Effective mass along ∇x from the ground state's density, in an oblique lattice with plane group p1

In the infinite continuum, H = −∇² + (∇²√ρ)/√ρ has ground state √ρ, where

ρ = 1 − 0.35 C₁ + 0.35 C₂ − 0.25 C₃
C₁ = cos x
C₂ = cos y
C₃ = sin(x − y)

The coordinates are the phases of the reciprocal basis vectors, in which ∇² = ∂x² + 0.5∂x∂y + 1.25∂y². For small k along ∇x the lowest band is φ|k|². Bound φ = m/m*, which is also a mean-field condensate's superfluid fraction at this density.

Bounds are rounded outwards (lower ones down, upper ones up). Percentages come from the printed numbers.

For periodic u, the state √ρ exp(iκ(x + u)) has energy κ²J, where J = ⟨ρ|∇(x + u)|²⟩ is a mean over the cell. The best u is exact to order κ², so φ = min J. Subdividing the cell proves 0.17 ≤ ρ ≤ 1.83, so φ ≥ 0.17. By Cauchy–Schwarz, any conserved current also gives a lower bound. A uniform one gives φ ≥ 1/⟨1/ρ⟩ ≥ 0.78. At fixed x, ρ averages to 1 − 0.35 cos x, so the best u(x) gives the harmonic mean of that, φ ≤ 0.937.

Any u has a residual r = ∇·ρ∇(x + u), and correcting it would lower J by exactly ⟨r (−∇·ρ∇)⁻¹ r⟩. Replacing ρ there by its extremes puts the minimum between J − R/0.17 and J − R/1.83, where R = ⟨r (−∇²)⁻¹ r⟩. These twelve waves are needed, with −∇²f = tf:

wave | t | mean square
f₁ = sin x | 1 | 1/2
f₂ = sin y | 1.25 | 1/2
f₃ = cos(x − y) | 1.75 | 1/2
f₄ = cos x | 1 | 1/2
f₅ = cos y | 1.25 | 1/2
f₆ = sin(x − y) | 1.75 | 1/2
f₇ = sin(x + y) | 2.75 | 1/2
f₈ = sin 2x | 4 | 1/2
f₉ = cos(2x − y) | 4.25 | 1/2
f₁₀ = cos(x − 2y) | 5 | 1/2
f₁₁ = sin 2y | 5 | 1/2
f₁₂ = sin(2x − 2y) | 7 | 1/2

∇x·∇C₁ = −f₁, ∇x·∇C₂ = −0.25 f₂ and ∇x·∇C₃ = 0.75 f₃. So u = 0 has r = 0.35 f₁ − 0.0875 f₂ − 0.1875 f₃ and R = 0.35²×(1/2)/1 + 0.0875²×(1/2)/1.25 + 0.1875²×(1/2)/1.75 ≈ 0.07436, giving 0.562 ≤ φ ≤ 0.960, which gains nothing from below. Next vary u in f₁, f₂ and f₃.

−∇·(C₁∇f₁) = f₈
−∇·(C₂∇f₁) = (3/8) f₆ + (5/8) f₇
−∇·(C₃∇f₁) = (1/8) f₅ − (7/8) f₉
−∇·(C₁∇f₂) = −(1/2) f₆ + (3/4) f₇
−∇·(C₂∇f₂) = (5/4) f₁₁
−∇·(C₃∇f₂) = −(1/8) f₄ + (9/8) f₁₀
−∇·(C₁∇f₃) = (1/2) f₅ + (5/4) f₉
−∇·(C₂∇f₃) = (3/8) f₄ + (11/8) f₁₀
−∇·(C₃∇f₃) = (7/4) f₁₂

With coefficients c₁, c₂ and c₃, J = 1 − 0.35 c₁ + 0.0875 c₂ + 0.1875 c₃ + 0.5 c₁² + 0.625 c₂² + 0.875 c₃². Near its minimum, u = 0.35 f₁ − 0.07 f₂ − 0.11 f₃ has J ≈ 0.9257 and
r = 0.005 f₃ + 0.016625 f₄ − 0.0083125 f₅ − 0.0336875 f₆ − 0.0949375 f₇ + 0.1225 f₈ − 0.1246875 f₉ + 0.03325 f₁₀ + 0.030625 f₁₁ − 0.048125 f₁₂.
Then R ≈ 0.00621 (its largest parts being 30% from f₈, 29% from f₉ and 26% from f₇), so 0.889 ≤ φ ≤ 0.923. The best u has the symmetry of ∇x·∇ρ, and all such waves up to a cutoff give:

symmetrized waves in u | J ≤ | φ ≥ | φ ≤ | width/(1 − φ) | time
6 with t ≤ 1.75 | 0.926 | 0.891 | 0.923 | 39% | 1 ms
16 with t ≤ 5 | 0.9189 | 0.9132 | 0.9184 | 6.3% | 1 ms
38 with t ≤ 12.25 | 0.91757 | 0.91705 | 0.91752 | 0.57% | 1 ms
86 with t ≤ 29.75 | 0.917424 | 0.917405 | 0.917422 | 0.021% | 2 ms
192 with t ≤ 65.75 | 0.91741790 | 0.91741759 | 0.91741788 | 0.00035% | 3 ms

So 1.09001581 ≤ m*/m ≤ 1.09001617. Second order in ρ − 1 gives 1 − 0.07436, which is provably too high, by about 10% of 1 − φ. Along ∇y, φ lies in [0.9115, 0.9116], so that direction is heavier.

Changing the modulation gives:

ρ | second order | certified φ
1 − 0.175 C₁ + 0.175 C₂ − 0.125 C₃ | 0.9814 | [0.9810, 0.9811]
1 + 0.35 C₂ − 0.25 C₃ | 0.9869 | [0.9863, 0.9864]
1 − 0.35 C₁ − 0.25 C₃ | 0.9287 | [0.9242, 0.9243]
1 − 0.35 C₁ + 0.35 C₂ | 0.9357 | [0.9308, 0.9309]